Which excitation classes a density-matrix bound needs: NaNC, (6e, 8o)

The model geometry is linear, with these bond lengths in Å: Na–N 2.10; C–N 1.18. H is the Coulomb Hamiltonian of 6 electrons in the 8 natural orbitals of a ¹A₁ CASSCF/cc-pVDZ solution, with 9 inner orbitals (7 a₁, 1 b₁, 1 b₂) kept full. This finite model is defined by its integrals in double precision, and its lower bounds say nothing about the continuum.

Orbitals (C2v labels; main atomic weights; outer means beyond the valence shells):
1 (a₁): σ on C; C 2s 54%, C 2p 42%
2 (b₁), 3 (b₂): π(C–N); N 2p 63%, C 2p 35%
4 (b₁), 5 (b₂): π*(C–N); C 2p 63%, N 2p 36%
6 (a₁): partly outer σ
7 (b₁), 8 (b₂): outer π

The determinant Φ with occupations |22200000⟩ lies at −254.1880 hartree. E is H's lowest singlet eigenvalue, in millihartree (mEh) from there, and −E will be called the correlation energy. If operators are sorted by whether each index is filled or empty in Φ, which classes tighten the lower bound?

Energy bounds are rounded outwards (lower ones down, upper ones up). The gaps and percentages that follow come from the printed numbers.

⟨H⟩ is linear in the one- and two-electron density matrices (the moments), so its minimum under conditions that every state obeys is a lower bound, here certified in interval arithmetic. The minimizing moments are called the optimum. With annihilators a, occupations n = a†a and their total N, ⟨B†B⟩ ≥ 0 for any linear combination B of monomials aa (D), a†a† (Q) or a†a (G). For aaa (T1) or a†aa (T2), the three-electron terms cancel in ⟨B†B + BB†⟩ ≥ 0. The moments are spin-invariant, and obey the sum rules ⟨X(N − 6)⟩ = ⟨XS_z⟩ = 0 for X = 1 or a†a.

Full CI (326 ¹A₁ functions) gives a state Ψ with the leading weights |22200000⟩ 0.927, |21111000⟩ 0.019, |20220000⟩ 0.012, |22002000⟩ 0.012, |02220000⟩ 0.0047, |02202000⟩ 0.0047 and occupations 1.957, 1.946, 1.946, 0.062, 0.062, 0.015, 0.006, 0.006. Ψ proves E ≤ −108.504 and is numerically exact, so a lower bound's gap to that is its own slack. DQG gives E ≥ −117.05 in 0.2 s, a gap of 8.546 mEh, or 7.9% of the correlation energy.

Write o for an annihilator on the filled orbitals 1, 2 and 3, and v for one on the empty 4, 5, 6, 7 and 8. The column Φ has ⟨B†B⟩, or ⟨B†B + BB†⟩, in Φ for a monomial B on distinct spin orbitals. Moments are uncertified. Barring one class of monomials from the B of DQG gives:
class | monomials | Φ | E ≥ without it | factor on the gap
oo (D) | C(6,2) = 15 | 1 | −123.63 | ×1.77
ov (D) | 6×10 = 60 | 0 | −126.25 | ×2.08
vv (D) | C(10,2) = 45 | 0 | −125.68 | ×2.01
o†o† (Q) | C(6,2) = 15 | 0 | −123.54 | ×1.76
o†v† (Q) | 6×10 = 60 | 0 | −118.18 | ×1.13
v†v† (Q) | C(10,2) = 45 | 1 | −123.50 | ×1.75
o†o (G) | 6×6 = 36 | 0 | −159.1 | ×5.92
o†v (G) | 6×10 = 60 | 0 | −483 | ×43.8
v†o (G) | 10×6 = 60 | 1 | −440 | ×38.8
v†v (G) | 10×10 = 100 | 0 | −163.1 | ×6.39

Without ov, the optimum violates D, for example on orbitals 1 [σ on C] and 6 [partly outer σ]. For B = a₆↑a₁↑, B†B = n₁↑n₆↑ has the rounded mean 0.000 in Ψ, but −0.005 in that optimum.

Without o†o†, the optimum violates Q, for example on orbitals 1 [σ on C], 3 [π(C–N)] and 5 [π*(C–N)]. Take B₁ = a†₅↑a†₅↓, B₂ = a†₁↑a†₁↓ and B₃ = a†₃↑a†₃↓.
rounded mean of | Ψ | optimum
B₁†B₁ = (1−n₅↑)(1−n₅↓) = 1 − n₅↑ − n₅↓ + n₅↑n₅↓ | 0.956 | 0.956
B₂†B₂ = (1−n₁↑)(1−n₁↓) = 1 − n₁↑ − n₁↓ + n₁↑n₁↓ | 0.018 | 0.017
B₃†B₃ = (1−n₃↑)(1−n₃↓) = 1 − n₃↑ − n₃↓ + n₃↑n₃↓ | 0.015 | 0.016
B₁†B₂ = a₅↓a₅↑a†₁↑a†₁↓ = a†₁↑a†₁↓a₅↓a₅↑ | −0.067 | −0.104
B₁†B₃ = a₅↓a₅↑a†₃↑a†₃↓ = a†₃↑a†₃↓a₅↓a₅↑ | −0.112 | −0.136
B₂†B₃ = a₁↓a₁↑a†₃↑a†₃↓ = a†₃↑a†₃↓a₁↓a₁↑ | 0.008 | −0.003
For B = B₁ + 3B₂ + 4B₃, the last column gives ⟨B†B⟩ = 0.956 + 9×0.017 + 16×0.016 − 6×0.104 − 8×0.136 − 24×0.003 = −0.419, against 0.252 in Ψ.

Without o†v, the optimum violates G, for example on orbitals 2, 3 [π(C–N)] and 4, 5 [π*(C–N)]. Take B₁ = a†₅↑a₃↑, B₂ = a†₅↓a₃↓ and B₃ = a†₂↑a₄↑.
rounded mean of | Ψ | optimum
B₁†B₁ = n₃↑(1−n₅↑) = n₃↑ − n₃↑n₅↑ | 0.967 | 0.833
B₂†B₂ = n₃↓(1−n₅↓) = n₃↓ − n₃↓n₅↓ | 0.967 | 0.833
B₃†B₃ = (1−n₂↑)n₄↑ = n₄↑ − n₂↑n₄↑ | 0.025 | 0.151
B₁†B₂ = a†₃↑a₅↑a†₅↓a₃↓ = −a†₃↑a†₅↓a₅↑a₃↓ | 0.010 | 0.007
B₁†B₃ = a†₃↑a₅↑a†₂↑a₄↑ = a†₂↑a†₃↑a₅↑a₄↑ | −0.056 | −0.341
B₂†B₃ = a†₃↓a₅↓a†₂↑a₄↑ = a†₂↑a†₃↓a₅↓a₄↑ | −0.077 | −0.341
For B = B₁ + B₂ + 2B₃, the last column gives ⟨B†B⟩ = 0.833 + 0.833 + 4×0.151 + 2×0.007 − 4×0.341 − 4×0.341 = −0.444, against 1.522 in Ψ.

Now add one three-index class to DQG. An eigenvalue is the least value of a condition's mean square over B with coefficients of norm 1, here at the DQG optimum (– if above −10⁻⁵).
class | monomials | Φ | eigenvalue | E ≥ | gap closed
ooo (T1) | C(6,3) = 20 | 1 | – | −117.05 | 0%
oov (T1) | C(6,2)×10 = 150 | 0 | −0.0032 | −116.14 | 11%
ovv (T1) | 6×C(10,2) = 270 | 0 | −0.0019 | −116.16 | 10%
vvv (T1) | C(10,3) = 120 | 1 | – | −117.05 | 0%
o†oo (T2) | 6×C(6,2) = 90 | 0 | – | −117.05 | 0%
o†ov (T2) | 6×6×10 = 360 | 0 | −0.0042 | −116.07 | 11%
o†vv (T2) | 6×C(10,2) = 270 | 1 | – | −117.05 | 0%
v†oo (T2) | 10×C(6,2) = 150 | 1 | – | −117.05 | 0%
v†ov (T2) | 10×6×10 = 600 | 0 | −0.0055 | −115.13 | 22%
v†vv (T2) | 10×C(10,2) = 450 | 0 | −0.00025 | −117.04 | 0.1%

Within v†ov, the DQG optimum violates T2, for example on orbitals 3 [π(C–N)] and 4, 5 [π*(C–N)]. Take B₁ = a†₄↓a₅↑a₃↓ and B₂ = a†₄↑a₅↑a₃↑ (braces are anticommutators).
rounded mean of | Ψ | DQG
{B₁†, B₁} = n₃↓(1−n₄↓)n₅↑ + (1−n₃↓)n₄↓(1−n₅↑) = n₄↓ − n₃↓n₄↓ + n₃↓n₅↑ − n₄↓n₅↑ | 0.0141 | 0.0057
{B₂†, B₂} = n₃↑(1−n₄↑)n₅↑ + (1−n₃↑)n₄↑(1−n₅↑) | 0.0071 | 0.0005
{B₁†, B₂} = −[n₅↑ + (1−n₅↑)]a†₃↓a†₄↑a₄↓a₃↑ = −a†₃↓a†₄↑a₄↓a₃↑ | −0.0024 | −0.0045
In the last column the cross term's size exceeds the Cauchy–Schwarz limit √(0.0057×0.0005) = 0.0017. For B = B₁ + B₂, ⟨B†B + BB†⟩ = 0.0057 + 0.0005 − 2×0.0045 = −0.0028, against 0.0164 in Ψ. Alone, this 2×2 block gives E ≥ −116.98, closing 0.8% of the gap.

Two classes in the same B also bring their cross terms. The best six of the 21 pairs within T1 or T2:
pair | their separate shares | E ≥ | gap closed
o†vv with v†ov | 0% and 22% | −114.11 | 34%
o†ov with v†ov | 11% and 22% | −114.43 | 31%
o†oo with v†ov | 0% and 22% | −114.48 | 30%
v†ov with v†vv | 22% and 0.1% | −114.52 | 30%
o†ov with v†vv | 11% and 0.1% | −114.83 | 26%
oov with vvv | 11% and 0% | −115.07 | 23%

Across o†vv and v†ov, the DQG optimum violates T2, for example on orbitals 2, 3 [π(C–N)] and 4, 5 [π*(C–N)]. Take B₁ = a†₂↓a₅↓a₅↑ and B₂ = a†₄↑a₅↑a₃↑.
rounded mean of | Ψ | DQG
{B₁†, B₁} = (1−n₂↓)n₅↑n₅↓ + n₂↓(1−n₅↑)(1−n₅↓) = n₂↓ − n₂↓n₅↑ − n₂↓n₅↓ + n₅↑n₅↓ | 0.9420 | 0.9416
{B₂†, B₂} = n₃↑(1−n₄↑)n₅↑ + (1−n₃↑)n₄↑(1−n₅↑) | 0.0071 | 0.0005
{B₁†, B₂} = [n₅↑ + (1−n₅↑)]a†₄↑a†₅↓a₃↑a₂↓ = a†₄↑a†₅↓a₃↑a₂↓ | 0.0212 | 0.0327
In the last column the cross term's size exceeds the Cauchy–Schwarz limit √(0.9416×0.0005) = 0.0217. For B = B₁ − 20B₂, ⟨B†B + BB†⟩ = 0.9416 + 400×0.0005 − 40×0.0327 = −0.1664, against 2.9340 in Ψ. Alone, this 2×2 block gains next to nothing.

Across o†ov and v†ov, the DQG optimum violates T2, for example on orbitals 2, 3 [π(C–N)], 4, 5 [π*(C–N)] and 8 [outer π]. Take B₁ = a†₅↓a₄↑a₃↑, B₂ = a†₂↓a₈↑a₃↑ and B₃ = a†₄↓a₅↑a₃↑.
rounded mean of | Ψ | DQG
{B₁†, B₁} = n₃↑n₄↑(1−n₅↓) + (1−n₃↑)(1−n₄↑)n₅↓ = n₅↓ + n₃↑n₄↑ − n₃↑n₅↓ − n₄↑n₅↓ | 0.03264 | 0.03403
{B₂†, B₂} = (1−n₂↓)n₃↑n₈↑ + n₂↓(1−n₃↑)(1−n₈↑) | 0.01771 | 0.01920
{B₃†, B₃} = n₃↑(1−n₄↓)n₅↑ + (1−n₃↑)n₄↓(1−n₅↑) | 0.00620 | 0.00078
{B₁†, B₂} = −[n₃↑ + (1−n₃↑)]a†₂↓a†₄↑a₈↑a₅↓ = −a†₂↓a†₄↑a₈↑a₅↓ | −0.00008 | −0.00076
{B₁†, B₃} = −[n₃↑ + (1−n₃↑)]a†₄↑a†₄↓a₅↓a₅↑ = −a†₄↑a†₄↓a₅↓a₅↑ | −0.00755 | −0.00553
{B₂†, B₃} = −[n₃↑ + (1−n₃↑)]a†₄↓a†₈↑a₅↑a₂↓ = −a†₄↓a†₈↑a₅↑a₂↓ | 0.00143 | 0.00262
For B = B₁ − B₂ + 5B₃, the last column gives ⟨B†B + BB†⟩ = 0.03403 + 0.01920 + 25×0.00078 + 2×0.00076 − 10×0.00553 − 10×0.00262 = −0.00725, against 0.11571 in Ψ. Alone, this 3×3 block gains next to nothing.

From the best pair, classes are added according to the eigenvalue that they expose at the last optimum.
added | eigenvalue | spin-adapted operators | E ≥ | gap over −E | DQG gap closed | seconds
o†vv, v†ov | −0.0064 | 330 | −114.11 | 5.2% | 34% | 0.5
o†oo | −0.0031 | 366 | −113.15 | 4.3% | 46% | 0.7
v†vv | −0.0013 | 541 | −111.83 | 3.1% | 61% | 1.3
o†ov | −0.0011 | 676 | −109.902 | 1.3% | 84% | 2.0
v†oo | −0.00031 | 736 | −108.882 | 0.35% | 96% | 2.4
ooo, oov, ovv, vvv | not calculated | 960 | −108.882 | 0.35% | 96% | 2.4

With 34% of the operators, o†vv and v†ov bring 36% of what all of T1 and T2 bring.